A two-dimensional donor with Rashba coupling, in a Zeeman field

In effective atomic units, H = ½p² + 2(σ_xp_y − σ_yp_x) − 0.1σ_z − 1/r, with Pauli matrices σ. Enclose E, the lowest level with J_z = L_z + σ_z/2 = 3/2, in the 2D continuum.

Bounds, including intermediate ones, are rounded outwards (lower ones down, upper ones up), and each ε up to which W ≥ 0 is proved is rounded down. Gaps and percentages come from the printed numbers.

Without the attraction, H₀ has the lowest band ½p² − √((2p_y)² + (2p_x)² + 0.1²). At its minimum the spin makes an angle with the field whose cosine is 0.025, and the energy is E₀ = −2²/2 − 0.1²/8 = −2.00125.

Absorbing the coupling into a matrix gauge field costs at most (4 + 4)/2, so the diamagnetic inequality gives E ≥ −2 − 4 − 0.1 = −6.1. Giving 0.125p² to the attraction puts its lowest level in this sector, n = 3/2, at −(2/9)/0.25. Then the band of H₀ − 0.125p² starts at −2²/1.5 − 0.75·0.1²/8 ≥ −2.6677. Together, E ≥ −3.5566. From above, the trial function r e^(−λr) with n, m, spin = 3/2, 1, ↑ has ⟨H⟩ = 0.5λ² − (2/3)λ − 0.1, and λ = 0.67 gives E ≤ −0.3222.

To prove E ≥ ε, show that H − ε has no negative eigenvalue. For a share t of the kinetic energy, write H − ε = [t(p² + λ²)/2 − 1/r] + W. The bracket is diagonal in the Sturmians, which are Coulomb functions with the common exponent λ and ⟨1/r⟩ = 1. Its entries are tλn − 1, with n = radial nodes + |m| + ½, so only the first few are negative. If W ≥ 0, then W ≥ WP(PWP)⁻¹PW for any projector P (Aronszajn), and with P on a few Sturmians that leaves a finite matrix. For one function φ, with w = ⟨s, Wφ⟩ on each Sturmian s, the determinant changes sign, so that one negative eigenvalue is lifted, if ⟨φ, Wφ⟩ + Σw²/(tλn − 1) < 0. Sturmians left out of a table have w = 0.

Take t = 0.211, λ = 2.5 and ε = −3.2. Then the band of H₀ − 0.1055p² starts at −2²/1.578 − 0.789·0.1²/8 ≥ −2.53585. That is at least ε + tλ²/2 = −2.540625, so W ≥ 0. For the single Sturmian φ with n, m, spin = 3/2, 1, ↑,
  Wφ = [2.95875/r + 0.075 + 2(σ_xp_y − σ_yp_x) − 0.1σ_z]φ.
The table has each operator's element between s and φ at λ = 1. By scaling, w is their sum with the weights 0.075/2.5 = 0.03, 2 and −0.1/2.5 = −0.04, plus 2.95875 for s = φ.
s (n, m, spin) | overlap | σ_xp_y − σ_yp_x | σ_z | w | tλn − 1 | w²/(tλn − 1)
3/2, 1, ↑ | 3/2 | 0 | 3/2 | 2.944 | −0.20875 | −41.52
5/2, 1, ↑ | −√3/2 | 0 | −√3/2 | 0.008660 | 0.31875 | 2.4e-4
5/2, 2, ↓ | 0 | √3 | 0 | 3.464 | 0.31875 | 37.64
The last column and ⟨φ, Wφ⟩ = 2.944 add up to −0.94 < 0. That lifts the bracket's only negative entry, so E ≥ −3.2.

Now P takes all Sturmians with n ≤ N. The upper bound is Rayleigh–Ritz's in the same shells, with its own λ, and both are checked in interval arithmetic.
N | functions | λ | t | lower | upper | gap/binding | seconds, given λ
3/2 | 1 | 2.5 | 0.211 | −3.20 | −0.3 | 3.1 | 0.009
5/2 | 3 | 2.5 | 0.19 | −3.07 | −2.71 | 0.38 | 0.009
7/2 | 5 | 2.5 | 0.178 | −2.997 | −2.848 | 0.16 | 0.01
11/2 | 9 | 2.5 | 0.171 | −2.9540 | −2.935 | 0.020 | 0.01
15/2 | 13 | 2.5 | 0.17 | −2.94793 | −2.9458 | 0.0023 | 0.009
21/2 | 19 | 2.5 | 0.17 | −2.947185 | −2.947122 | 6.7e-5 | 0.009
29/2 | 27 | 2.5 | 0.17 | −2.94716020 | −2.94715963 | 6.0e-7 | 0.009
The binding energy obeys 0.94590963 ≤ E₀ − E ≤ 0.94591020, and relative gaps use its lower end. The earlier lower bounds fall short of the best upper one by 333% (diamagnetic inequality), 64% (shared kinetic energy) and 27% (one-function projection).

Perturbation theory from −2/9 adds −0.1 at first order, and −8 (|m| = 2) at second order. Its total, −8.32, is below the best lower bound by 568% of the binding energy.

At N = 21/2 and λ = 2.5, a small t leaves more Sturmians with tλn < 1, and a large t makes W ≥ 0 fail sooner:
t | 1/(tλ) | W ≥ 0 is proved up to ε = | lower
0.02 | 20.0 | −2.1046 | none found
0.04 | 10.0 | −2.2096 | −2.9507
0.09 | 4.44 | −2.4802 | −2.94735
0.17 | 2.35 | −2.9420 | −2.947185
0.34 | 1.18 | −4.0937 | −4.10

The best Ritz function's moments (uncertified), with the first trial's in brackets, are ⟨1/r⟩ ≈ 1.21 (0.447), ⟨r⟩ ≈ 1.03 (2.99), ⟨σ_xp_y − σ_yp_x⟩ ≈ −2.33 (0) and ⟨σ_z⟩ ≈ 0.0792 (1.00). The weights of abs(m) = 1 and 2 are 0.5396 and 0.4604.

Varying the Zeeman field:
Zeeman field | E₀ | binding at least | at most
0 | −2 | 0.94034 | 0.94041
0.05 | −2.000 | 0.94313 | 0.94320
0.1 | −2.00125 | 0.94590 | 0.94592
0.2 | −2.005 | 0.95117 | 0.95124
0.4 | −2.02 | 0.96107 | 0.96113

The sector's lowest level of H + gσ_z is concave in g, and its slope is the mean ⟨σ_z⟩. So the chords between lower bounds at ±g and E ≤ −2.94715963 enclose that mean.
g | lower at g | lower at −g | mean ≥ | ≤
0.03 | −2.94488732 | −2.94963751 | 0.0757 | 0.0826
0.003 | −2.94692371 | −2.94739874 | 0.0786 | 0.0798
0.0003 | −2.94713646 | −2.94718396 | 0.0772 | 0.0811